Two-dimensional H in a harmonic well, odd in z: a lower bound from the local energy, built term by term

An electron moves in the xz plane at distance r from a charge 1 fixed at the origin, and at distance ρ from the z axis. A harmonic trap centred on the origin has frequency 0.2 along z and 0 across. E is the lowest level that is odd in z. In atomic units
  H = −∇²/2 + V, with V = z²/50 − 1/r.
A large variational calculation gives E ≈ −0.114181 (computed), and the continuum for this symmetry starts at 0.3. The task is to prove a lower bound without a basis set.

The configurations are 0 ≤ ρ ≤ r, and V = −1/r + r²/50 − ρ²/50. The lowest state is unique and has no nodes beyond those that its symmetry forces, so it is χ times a function of r and ρ², where χ = z. As ∇²χ = 0, ∇²(χf) = χΔf, where Δf = ∇²f + 2∇χ·∇f/χ. Then, off the axis,
  |∇r|² = 1, |∇ρ|² = 1, ∇r·∇ρ = ρ/r, Δr = 3/r, Δρ = 0.

The local energy of φ = χ exp(−S) is
  W = Hφ/φ = V + ΔS/2 − |∇S|²/2.
For any state ψ of this form, integration by parts gives ⟨ψ|H − W|ψ⟩ = ∫|∇ψ − ψ∇φ/φ|²/2 ≥ 0, so E ≥ inf W (Barta's inequality). Here S must be finite inside the region. It may have cusps, but no kink across a line, which would add a delta function to W. W is concave in the coefficients of S, so optimizing them is a convex problem with one constraint for each configuration, and only a few constraints are active. Adding a multiple of f to S changes W at the rate Δf/2 − ∇S·∇f. It can raise the best bound by at most its coefficient times the sum of these rates, weighted by the active constraints' Lagrange multipliers. Limits are for ε → 0⁺. Where W diverges, the constraint is that its leading coefficient is not negative, and the rates are those of that coefficient. The rates use the printed coefficients. Multipliers and optimized values are only computed. The multipliers add up to 1, apart from those where W diverges, and negligible ones are left out. “Proved” means that W ≥ the bound, with its denominators cleared, was verified rigorously for all configurations by Bernstein subdivision. Proved bounds are rounded down, and the gaps and their percentages come from the bounds and E as printed.

Start with S = αr, for which
  W = (3α − 2)/(2r) − α²/2 + r²/50 − ρ²/50.
With α = 0.67, E ≥ −0.225 is proved, which leaves a gap of 0.11 to the computed E.
At the optimum, the active constraints are:
  (1) r = 2, ρ = 2 (perpendicular to the axis): W = −α²/2 + 3α/4 − 1/2, multiplier 0.89
  (2) r = 1/ε, ρ = 1/ε (far away, perpendicular to the axis): W → −α²/2, multiplier 0.11
Constraint (1) lies on r = ρ, where
  W = (3α − 2)/(2ρ) − α²/2.

Each new term comes from a scan of simple ones, with constants sized from the variational wave function. Every candidate in turn is added, with all the coefficients roughly optimized, and one is picked by how much of the gap it closes, with a penalty for a long Δf. The other candidates shown are sampled afterwards, favouring those that gain, but leaving out any that beat it or nearly tie. Pairs of the candidates shown are tried too, though some may be skipped. A pair is kept only if it looks clearly better than those tried that include the term picked and have no tiny coefficient. The search also tries dropping a term that it added earlier, or changing any constant in it. These tries are reported only when they are adopted.

Round 1. About 70 candidates are tried for a term βf, including these:
  f = ρ⁶/r⁵, Δf = 30ρ⁴/r⁵ − 45ρ⁶/r⁷.
  f = r² − ρ², Δf = 6.
  f = r²/(2 + r), Δf = 8/(2 + r) − 7r/(2 + r)² + 2r²/(2 + r)³.
  f = (r² − ρ²)²/(2 + r)³, Δf = (80r + 14r² + 66ρ² − r³ + 21rρ²)(r² − ρ²)/(r(2 + r)⁵).
  f = r(r² − ρ²)/(2 + r), Δf = 13r/(2 + r) − 7ρ²/(r(2 + r)) − 9r²/(2 + r)² + 9ρ²/(2 + r)² + 2r³/(2 + r)³ − 2rρ²/(2 + r)³.
With all the coefficients optimized again:
  f | rates at (1), (2) | weighted sum | best β | bound
  ρ⁶/r⁵ | −4.4, −0.67 | −4.0 | −0.033 | −0.219
  r² − ρ² | 3, 3 | 3 | 0.034 | −0.144
  r²/(2 + r) | 0.12, −0.67 | 0.033 | no gain (meaning under about 1% of what is left to gain)
  (r² − ρ²)²/(2 + r)³ | 0, 0 | 0 | no gain
  r(r² − ρ²)/(2 + r) | 1.5, 3 | 1.7 | 0.065 | −0.126
Keep r(r² − ρ²)/(2 + r), so that S = αr + βr(r² − ρ²)/(2 + r).
With β = 0.065 and α = 0.708, E ≥ −0.1265 is proved, which leaves a gap of 0.012.
At the optimum, the active constraints are:
  (1) r = 1.35, ρ = 1.35 (perpendicular to the axis): W = −α²/2 + 10α/9 + 81β/67 − 20/27, multiplier 0.5
  (2) r = 2.73, ρ = 0 (along the axis): multiplier 0.5
Constraint (2) lies on ρ = 0, where
  W = (3α − 2)/(2r) + r²/50 + 13βr/(2(2 + r)) − 9βr²/(2(2 + r)²) + βr³/(2 + r)³ − (α + 3βr²/(2 + r) − βr³/(2 + r)²)²/2.

Round 2. About 70 candidates are tried for a term γf, including these:
  f = ρ⁴/r³, Δf = 12ρ²/r³ − 21ρ⁴/r⁵.
  f = ρ²/(0.5 + ρ²), Δf = −4(6ρ² − 1)/(1 + 2ρ²)³.
  f = r², Δf = 8. It makes ε²W → −2γ² at r = 1/ε, ρ = 1/ε, so γ = 0.
  f = ρ⁴/(1 + r)³, Δf = 12ρ²/(1 + r)³ − 33ρ⁴/(r(1 + r)⁴) + 12ρ⁴/(1 + r)⁵.
  f = ρ²/r, Δf = 2/r − 5ρ²/r³.
  f = (r² − ρ²)²/r², Δf = 4 + 12ρ²/r² − 16ρ⁴/r⁴.
With all the coefficients optimized again:
  f | rates at (1), (2) | weighted sum | best γ | bound
  ρ⁴/r³ | −4.0, 0 | −2 | −0.0038 | −0.1223
  ρ²/(0.5 + ρ²) | −0.38, 2 | 0.81 | 0.00024 | −0.1261
  ρ⁴/(1 + r)³ | −0.52, 0 | −0.26 | −0.019 | −0.1234
  ρ²/r | −1.8, 0.37 | −0.72 | −0.0074 | −0.1232
  (r² − ρ²)²/r² | 0, −3.2 | −1.6 | −0.0032 | −0.1227
Keep ρ⁴/r³, so that S = αr + βr(r² − ρ²)/(2 + r) + γρ⁴/r³.
With γ = −0.004, β = 0.065 and α = 0.697, E ≥ −0.1224 is proved, which leaves a gap of 0.0082.
At the optimum, the active constraints are:
  (1) r = 2.55, ρ = 0.03 (at 1° to the axis): multiplier 0.56
  (2) r = 1.29, ρ = 0.94 (at 47° to the axis): multiplier 0.44

Round 3. About 70 candidates are tried for a term δf, including these:
  f = ρ⁴/r², Δf = 12ρ²/r² − 16ρ⁴/r⁴. It makes ε²W → −2δ² at r = 1/ε, ρ = 1/ε, so δ = 0.
  f = ρ⁴/(r³(5 + r)), Δf = 12ρ²/(r³(5 + r)) − 21ρ⁴/(r⁵(5 + r)) − 5ρ⁴/(r⁴(5 + r)²) + 2ρ⁴/(r³(5 + r)³).
  f = r²/(2 + r²), Δf = 32/(2 + r²)³.
  f = rρ²/(20 + r²), Δf = 2r/(20 + r²) + 7ρ²/(r(20 + r²)) − 20rρ²/(20 + r²)² + 8r³ρ²/(20 + r²)³.
With all the coefficients optimized again:
  f | rates at (1), (2) | weighted sum | best δ | bound
  ρ⁴/(r³(5 + r)) | 0.000043, −0.0085 | −0.0037 | −0.22 | −0.1215
  r²/(2 + r²) | −0.10, 0.042 | −0.038 | −0.037 | −0.1213
  rρ²/(20 + r²) | 0.096, 0.064 | 0.082 | 0.053 | −0.1185
Keep rρ²/(20 + r²), so that S = αr + βr(r² − ρ²)/(2 + r) + γρ⁴/r³ + δrρ²/(20 + r²).
With δ = 0.053, γ = −0.003, β = 0.0685 and α = 0.691, E ≥ −0.1187 is proved, which leaves a gap of 0.0045.
At the optimum, the active constraints are:
  (1) r = 2.74, ρ = 1.07 (at 23° to the axis): multiplier 0.63
  (2) r = 0.97, ρ = 0.73 (at 49° to the axis): multiplier 0.31
  (3) r = 5, ρ = 5 (perpendicular to the axis): multiplier 0.06

Round 4. About 60 candidates are tried for a term ηf, including these:
  f = (r² − ρ²)²/r².
  f = ρ²/(1 + r), Δf = 2/(1 + r) − 7ρ²/(r(1 + r)²) + 2ρ²/(1 + r)³.
  f = ρ²/(0.5 + ρ²).
  f = ln(0.5 + ρ²), Δf = 2/(0.5 + ρ²) − 4ρ²/(0.5 + ρ²)².
  f = ρ²/(1 + r)², Δf = 2/(1 + r)² − 14ρ²/(r(1 + r)³) + 6ρ²/(1 + r)⁴.
  f = ln(1 + r² − ρ²), Δf = 6/(1 + r² − ρ²) − 4r²/(1 + r² − ρ²)² + 4ρ²/(1 + r² − ρ²)².
  f = ρ²/(2 + ρ²), Δf = −4(3ρ² − 2)/(2 + ρ²)³.
With all the coefficients optimized again:
  f | rates at (1), (2), (3) | weighted sum | best η | bound
  (r² − ρ²)²/r² | −1.12, 2.55, 0 | 0.085 | no gain
  ρ²/(1 + r) | 0.091, −0.21, −0.93 | −0.064 | −0.0035 | −0.1184
  ρ²/(0.5 + ρ²) | −0.45, −0.86, −0.0080 | −0.55 | no gain
  ln(0.5 + ρ²) | −0.62, −0.77, −0.33 | −0.65 | no gain
  ρ²/(1 + r)² | 0.028, −0.24, −0.11 | −0.063 | −0.013 | −0.1181
  ln(1 + r² − ρ²) | −0.43, 1.3, 3 | 0.31 | 0.0093 | −0.1173
  ρ²/(2 + ρ²) | −0.22, −0.19, −0.028 | −0.20 | −0.00055 | −0.1185
Keep ln(1 + r² − ρ²), so that S = αr + βr(r² − ρ²)/(2 + r) + γρ⁴/r³ + δrρ²/(20 + r²) + η ln(1 + r² − ρ²).
With η = 0.009, δ = 0.065, γ = −0.0005, β = 0.069 and α = 0.6787, E ≥ −0.1175 is proved, which leaves a gap of 0.0033.
At the optimum, the active constraints are:
  (1) r = 2.52, ρ = 1.26 (at 30° to the axis): multiplier 0.72
  (2) r = 0.58, ρ = 0.47 (at 54° to the axis): multiplier 0.13
  (3) r = 2.52, ρ = 0 (along the axis): multiplier 0.1
  (4) r = 4, ρ = 3.7 (at 68° to the axis): multiplier 0.05

Round 5. About 60 candidates are tried for a term ζf, including these:
  f = ρ⁴/(2 + r²), Δf = 12ρ²/(2 + r²) − 24ρ⁴/(2 + r²)² + 8r²ρ⁴/(2 + r²)³. It makes ε²W → −2ζ² at r = 1/ε, ρ = 1/ε, so ζ = 0.
  f = ln(10 + r² − ρ²), Δf = 6/(10 + r² − ρ²) − 4r²/(10 + r² − ρ²)² + 4ρ²/(10 + r² − ρ²)².
  f = ln(2 + r), Δf = 3/(r(2 + r)) − 1/(2 + r)².
  f = (r² − ρ²)/(1 + r)², Δf = 6/(1 + r)² − 14r/(1 + r)³ + 14ρ²/(r(1 + r)³) + 6r²/(1 + r)⁴ − 6ρ²/(1 + r)⁴.
With all the coefficients optimized again:
  f | rates at (1), (2), (3), (4) | weighted sum | best ζ | bound
  ln(10 + r² − ρ²) | −0.075, 0.27, −0.15, 0.11 | −0.028 | −0.043 | −0.1165
  ln(2 + r) | −0.086, 0.66, −0.097, −0.084 | 0.010 | 0.099 | −0.1169
  (r² − ρ²)/(1 + r)² | −0.057, 0.83, −0.14, 0.078 | 0.057 | 0.0046 | −0.1172
Keep ln(10 + r² − ρ²), so that S = αr + βr(r² − ρ²)/(2 + r) + γρ⁴/r³ + δrρ²/(20 + r²) + η ln(1 + r² − ρ²) + ζ ln(10 + r² − ρ²).
With ζ = −0.04, η = 0.016, δ = 0.067, γ = −0.0003, β = 0.073 and α = 0.6751, E ≥ −0.1166 is proved, which leaves a gap of 0.0024.
The search went further, but those steps are left out, as each gained little or was not proved.

In all, S = 0.6751r + 0.073r(r² − ρ²)/(2 + r) − 0.0003ρ⁴/r³ + 0.067rρ²/(20 + r²) + 0.016 ln(1 + r² − ρ²) − 0.04 ln(10 + r² − ρ²)
gives E ≥ −0.1166. The gap is 2.2% of the first one, and 0.58% of the binding energy. Optimized, all the terms give −0.1165, and leaving out one that was added earlier would give:
  without r(r² − ρ²)/(2 + r): −0.153
  without ρ⁴/r³: −0.1166
  without rρ²/(20 + r²): −0.1214
  without ln(1 + r² − ρ²): −0.1185